Charge transfer with six strictly correlated electrons on 9 sites of a triangular lattice

A finite lattice model has six electrons, at most two per site. Along two unit vectors at 60°, the sites are A (2,0), B (0,1), C (1,1), D (0,2), E (7,0), F (5,1), G (6,1), H (4,2), J (5,2):

     A         E
  B C       F G
   D       H J

The Coulomb pair energy 60/r is rounded to w = 60, 35, 30, 23, 17, 17, 15, 14, 13, 12, 11, 10, 10, 9 at squared distances r² = 1, 3, 4, 7, 12, 13, 16, 19, 21, 25, 31, 36, 39, 43. A pair on one site has w = 90. For 0 ≤ x ≤ 1 the mean occupations are ρ = A 0.3, B 0.2, C 0.1 + x, D 0.1 + x, E 2 − x, F 0.8, G 1.3 − x, H 0.5, J 0.7. A plan is a mixture of configurations (lists of occupied sites) with these means, and V(x) is the least mean repulsion of any plan.

The pair energies are
   A  B  C  D  E  F  G  H  J
A 90 35 60 30 12 17 13 17 14
B    90 60 60  9 12 10 13 11
C       90 60 11 15 12 17 13
D          90 10 13 11 15 12
E             90 35 60 23 30
F                90 60 60 60
G                   90 35 60
H                      90 60
J                         90

Lower bounds. For a potential u on the sites, let c be the least of repulsion minus summed u over the 1554 configurations. Averaging over a plan gives V(x) ≥ c + Σ u_i ρ_i(x), a line of slope u_C + u_D − u_E − u_G. Each u below is optimal at the stated x, and a configuration that attains c is in brackets.
1. At x = 0, u = (17, 0, 11, 5, 214, 200, 252, 150, 187) has c = 588 − 1084 = −496 (AEEFGJ) and Σuρ = 1128.2 − 450x, so V ≥ 632.2 − 450x.
2. At x = 1, u = (0, 19, 56, 52, 32, 51, 46, 42, 43) has c = 392 − 234 = 158 (ACDEFJ) and Σuρ = 230.3 + 30x, so V ≥ 388.3 + 30x.
3. Lines 1 and 2 cross at x ≈ 0.51, where u = (0, 13, 25, 17, 127, 130, 154, 93, 119) has c = 410 − 520 = −110 (ADEEFJ) and Σuρ = 694.8 − 239x, so V ≥ 584.8 − 239x.
4. Lines 1 and 3 cross at x ≈ 0.22, where u = (16, 0, 12, 6, 155, 159, 193, 112, 148) has c = 437 − 677 = −240 (ADEFGJ) and Σuρ = 854.3 − 330x, so V ≥ 614.3 − 330x.
5. Lines 2 and 3 cross at x ≈ 0.73, where u = (5, 0, 32, 5, 48, 59, 75, 26, 51) has c = 360 − 168 = 192 (ABDEFJ) and Σuρ = 294.6 − 86x, so V ≥ 486.6 − 86x.
6. Lines 1 and 4 cross at x ≈ 0.15, where u = (18, 0, 12, 6, 213, 200, 251, 151, 187) has c = 552 − 1046 = −494 (AEEFGH) and Σuρ = 1125.9 − 446x, so V ≥ 631.9 − 446x.
7. Lines 3 and 4 cross at x ≈ 0.32, where u = (0, 12, 25, 18, 138, 132, 165, 85, 120) has c = 410 − 546 = −136 (ADEEFJ) and Σuρ = 729.3 − 260x, so V ≥ 593.3 − 260x.
8. Lines 3 and 5 cross at x ≈ 0.64, where u = (14, 0, 39, 4, 112, 115, 139, 80, 106) has c = 445 − 498 = −53 (ACEEFJ) and Σuρ = 619.4 − 208x, so V ≥ 566.4 − 208x.
9. Lines 2 and 5 cross at x ≈ 0.85, where u = (0, 19, 51, 24, 43, 52, 57, 32, 44) has c = 360 − 182 = 178 (ABDEFJ) and Σuρ = 259.8 − 25x, so V ≥ 437.8 − 25x.
10. Lines 1 and 6 cross at x ≈ 0.08, where u = (17, 0, 11, 5, 213, 199, 251, 150, 187) has c = 588 − 1080 = −492 (AEEFGJ) and Σuρ = 1124.1 − 448x, so V ≥ 632.1 − 448x.
11. Lines 4 and 6 cross at x ≈ 0.15, where u = (18, 0, 12, 6, 157, 161, 195, 112, 148) has c = 437 − 685 = −248 (ADEFGJ) and Σuρ = 863.1 − 334x, so V ≥ 615.1 − 334x.
12. Lines 3 and 7 cross at x ≈ 0.40, where u = (0, 12, 25, 16, 127, 130, 154, 92, 118) has c = 410 − 518 = −108 (ADEEFJ) and Σuρ = 693.3 − 240x, so V ≥ 585.3 − 240x.
13. Lines 3 and 8 cross at x ≈ 0.59, where u = (0, 13, 25, 17, 125, 128, 152, 93, 119) has c = 410 − 514 = −104 (ADEEFJ) and Σuρ = 686.6 − 235x, so V ≥ 582.6 − 235x.
14. Lines 5 and 8 cross at x ≈ 0.65, where u = (14, 0, 40, 5, 57, 68, 84, 34, 59) has c = 392 − 243 = 149 (ACDEFJ) and Σuρ = 344.6 − 96x, so V ≥ 493.6 − 96x.

Upper bounds. At both ends, and wherever the highest line changes, a plan attains it:
x = 0: 0.2 AEEGGH + 0.2 BEEFGJ + 0.2 EEFGHJ + 0.1 AEEFGJ + 0.1 CEEFGJ + 0.1 DEEFGJ + 0.1 EEFGGH costs 0.2·603 + 0.2·571 + 0.2·721 + 0.1·588 + 0.1·582 + 0.1·576 + 0.1·786 = 632.2.
Lines 1 and 10, x = 0.1/2 = 0.05: 0.2 AEEGGH + 0.2 EEFGHJ + 0.15 CEEFGJ + 0.15 DEEFGJ + 0.1 AEEFGJ + 0.1 BEEFGJ + 0.05 BEEFGH + 0.05 BEFGGH costs 0.2·603 + 0.2·721 + 0.15·582 + 0.15·576 + 0.1·588 + 0.1·571 + 0.05·534 + 0.05·572 = 609.7.
Lines 10 and 6, x = 0.2/2 = 0.1: 0.2 CEEFGJ + 0.2 DEEFGJ + 0.1 AEEFGJ + 0.1 AEEGGH + 0.1 AEEGHJ + 0.1 BEEFGH + 0.1 BEFGGH + 0.1 EEFGHJ costs 0.2·582 + 0.2·576 + 0.1·588 + 0.1·603 + 0.1·539 + 0.1·534 + 0.1·572 + 0.1·721 = 587.3.
Lines 6 and 11, x = 16.8/112 = 0.15: 0.25 CEEFGJ + 0.2 AEEGHJ + 0.15 BEEFGH + 0.15 DEEFGJ + 0.1 AEEFGJ + 0.1 DEFGGH + 0.05 BEFGGH costs 0.25·582 + 0.2·539 + 0.15·534 + 0.15·576 + 0.1·588 + 0.1·578 + 0.05·572 = 565.
Lines 11 and 4, x = 0.8/4 = 0.2: 0.3 CEEFGJ + 0.2 AEEGHJ + 0.2 BEEFGH + 0.1 ADEFGJ + 0.1 DEEFGJ + 0.1 DEFGGH costs 0.3·582 + 0.2·539 + 0.2·534 + 0.1·437 + 0.1·576 + 0.1·578 = 548.3.
Lines 4 and 7, x = 21/70 = 0.3: 0.3 ADEFGJ + 0.2 BEEFGH + 0.2 CEEFGJ + 0.2 CEEGHJ + 0.1 DEEFGH costs 0.3·437 + 0.2·534 + 0.2·582 + 0.2·535 + 0.1·540 = 515.3.
Lines 7 and 12, x = 8/20 = 0.4: 0.2 ADEFGJ + 0.2 BEEFGH + 0.2 CDEFGJ + 0.2 CEEGHJ + 0.1 ADEEFJ + 0.1 CEEFGH costs 0.2·437 + 0.2·534 + 0.2·462 + 0.2·535 + 0.1·410 + 0.1·547 = 489.3.
Lines 12 and 3, x = 0.5: 0.2 ADEFGH + 0.2 CDEFGJ + 0.2 CEEGHJ + 0.1 ADEEFJ + 0.1 BCEFGJ + 0.1 BEEFGH + 0.1 CDEEFJ costs 0.2·411 + 0.2·462 + 0.2·535 + 0.1·410 + 0.1·458 + 0.1·534 + 0.1·435 = 465.3.
Lines 3 and 13, x = 2.2/4 = 0.55: 0.3 ADEFGH + 0.25 CDEEFJ + 0.15 BCEFGJ + 0.15 CEEGHJ + 0.1 CDEFGJ + 0.05 BEEGHJ costs 0.3·411 + 0.25·435 + 0.15·458 + 0.15·535 + 0.1·462 + 0.05·523 = 453.35.
Lines 13 and 8, x = 16.2/27 = 0.6: 0.3 CDEEFJ + 0.2 ADEFGH + 0.1 ADEGHJ + 0.1 BCEFGH + 0.1 BCEFGJ + 0.1 CDEFGJ + 0.1 CEEGHJ costs 0.3·435 + 0.2·411 + 0.1·402 + 0.1·432 + 0.1·458 + 0.1·462 + 0.1·535 = 441.6.
Lines 8 and 14, x = 72.8/112 = 0.65: 0.3 CDEEFJ + 0.2 ADEGHJ + 0.2 BCEFGH + 0.15 CDEFGJ + 0.1 ADEFGH + 0.05 CCEEFJ costs 0.3·435 + 0.2·402 + 0.2·432 + 0.15·462 + 0.1·411 + 0.05·470 = 431.2.
Lines 14 and 5, x = 7/10 = 0.7: 0.3 CDEEFJ + 0.2 ADEGHJ + 0.2 BCEFGH + 0.1 ACDEFJ + 0.1 CDEFGH + 0.1 CDEFGJ costs 0.3·435 + 0.2·402 + 0.2·432 + 0.1·392 + 0.1·437 + 0.1·462 = 426.4.
Lines 5 and 9, x = 48.8/61 = 0.8: 0.3 CDEFGH + 0.2 ACDEFJ + 0.2 CDEEFJ + 0.1 ABDEFJ + 0.1 BCEGHJ + 0.1 CDEGHJ costs 0.3·437 + 0.2·392 + 0.2·435 + 0.1·360 + 0.1·424 + 0.1·429 = 417.8.
Lines 9 and 2, x = 49.5/55 = 0.9: 0.3 ACDEFJ + 0.3 CDEFGH + 0.2 BCDEFJ + 0.1 CDEEHJ + 0.1 CDEGHJ costs 0.3·392 + 0.3·437 + 0.2·411 + 0.1·415 + 0.1·429 = 415.3.
x = 1: 0.2 BCDEFJ + 0.2 CCDEFJ + 0.2 CDEFHJ + 0.1 ACDEFJ + 0.1 ACDEGH + 0.1 ADDEGH + 0.1 CDEFGH costs 0.2·411 + 0.2·448 + 0.2·434 + 0.1·392 + 0.1·386 + 0.1·382 + 0.1·437 = 418.3.
Mixing neighbouring plans attains it in between, so V is exact throughout. Its greatest sag below its end-to-end chord is 62.26, and relative to that the largest gap was 96% with 2 lines, 22% with 3 or 4, 4.6% with 5 to 8 and 0.74% with 9 to 13.

At a kink two potentials are optimal, so their difference stops a combination of counts n from fluctuating:
x | slope | in every optimal plan
0.05 | −450 → −448 | n(EFG) = 4
0.1 | −448 → −446 | n(BEGJ) = 4
0.15 | −446 → −334 | 56n(EG) + 39n(FHJ) = 246
0.2 | −334 → −330 | n(AEFG) = 4
0.3 | −330 → −260 | 41n(C) + 40n(BD) + 12n(A) + 11n(E) + n(FH) = 64, and also n(AE) = 2
0.4 | −260 → −240 | 9n(H) + 2n(ABC) − 9n(EG) = −16, and also n(ABC) = 1
0.5 | −240 → −239 | n(BDHJ) = 2
0.55 | −239 → −235 | n(EFG) = 3
0.6 | −235 → −208 | n(AC) = 1
0.65 | −208 → −96 | 56n(CD) + 55n(AB) + 9n(H) + 8n(FJ) = 128, and also n(EG) = 2
0.7 | −96 → −86 | 9n(BD) + n(CHJ) = 11
0.8 | −86 → −25 | 37n(G) + 26n(FJ) + 24n(AE) + 13n(H) = 100, and also n(AEG) = 2
0.9 | −25 → 30 | 39n(D) + 21n(H) + 16n(C) + 11n(AB) + 10n(FJ) = 86, and also n(C) = 1
For any bias b between −446 and −334, V(x) − bx is least at x = 0.15.